Particular solutions in a convex hexagon

The vertices are A(0, 0), B(6, 0), C(8, 2), D(8, 5), E(4, 8) and F(0, 4), anticlockwise. Enclose the lowest eigenvalues of the continuum −∇² with hard walls.

Bounds are rounded outwards (lower ones down, upper ones up), and the relative error ε is rounded up.

In polar coordinates about a corner, with θ = 0 on the next side and continuous across the polygon, write [ν] = J_ν(0.632r) sin νθ. If ν is a multiple of 180°/angle, this vanishes on both adjacent sides. The sum u of the terms below solves −∇²u = 0.632²u exactly, and is fitted to be small on the walls. Every fit starts from an accurate finite-element estimate of the level.

corner | angle | terms | r, θ at (4, 3.5) | value there
A | 90° | −6.64[2] − 3.32[4] | 5.315, 41.2° | −3.276
B | 135° | 2.84[4/3] − 3.28[8/3] − 4.41[4] | 4.031, 74.7° | 2.102
C | 135° | 0.55[4/3] − 6.41[8/3] | 4.272, 69.4° | 0.468
D | 126.87° | 2.2[1.419] + 0.23[2.838] | 4.272, 57.4° | 1.137
E | 98.13° | −2.1[1.834] − 2.78[3.669] | 4.500, 45.0° | −1.149
F | 135° | 1.34[4/3] − 5.41[8/3] | 4.031, 82.9° | 1.720

side | u at its midpoint, corner by corner | proved bound on its size along the side
AB | 2.522 − 0.135 − 0.630 − 1.744 = 0.013 | 0.029
BC | −1.039 + 0.352 + 1.000 − 0.305 = 0.008 | 0.021
CD | −0.7117 − 0.4206 + 0.2995 + 0.8401 = 0.0073 | 0.017
DE | 1.159 − 1.091 − 2.158 + 2.096 = 0.006 | 0.034
EF | −0.559 + 1.461 − 1.285 + 0.384 = 0.001 | 0.027
FA | 0.045 + 1.416 − 0.612 − 0.827 = 0.022 | 0.023

On the disc of radius 3.15 about (4, 3.5), the angular mean of u is 1.002 J₀(0.632r), whose square integrates to 1.002²π×3.15²(J₀² + J₁²), with J₀ = 0.229 and J₁ = 0.577 at the rim. So ‖u‖ ≥ 3.47. Then ε = (wall maximum)√area/‖u‖ ≤ 0.034√48/3.47 ≤ 0.068, and Moler–Payne puts a level between 0.632²/(1 ± ε), in [0.373, 0.429]. It is λ₁, since finite elements prove λ₂ ≥ 0.918. Longer sums, with the wavenumber refitted, give:

terms | relative error ε | lower | upper | time
16 | 0.037 | 0.386 | 0.417 | 0.2 s
24 | 0.00097 | 0.40145 | 0.40224 | 0.2 s
32 | 1.8×10⁻⁵ | 0.401833 | 0.401848 | 0.3 s
40 | 1.8×10⁻⁶ | 0.4018398 | 0.4018413 | 0.4 s
48 | 1.5×10⁻⁷ | 0.40184048 | 0.40184061 | 0.4 s

With one corner left out and all 32 terms placed at the others, ε is 0.019 without B (ν = 4/3), 0.019 without F (ν = 4/3), 0.014 without C (ν = 4/3), 0.013 without D (ν = 1.419), 0.0016 without E (ν = 1.834) and 0.00019 without A (ν = 2).

Higher levels are enclosed in the same way, and numbered by finite-element bounds on their neighbours.

level | the one before ≤ | the next ≥ | ε, 48 terms | enclosure
2 | 0.402 | 1.07 | 3.4×10⁻⁷ | 0.92544715 to 0.92544779
3 | 0.926 | 1.64 | 4.3×10⁻⁷ | 1.08317886 to 1.08317980
4 | 1.09 | 1.81 | 2.6×10⁻⁶ | 1.6657693 to 1.6657780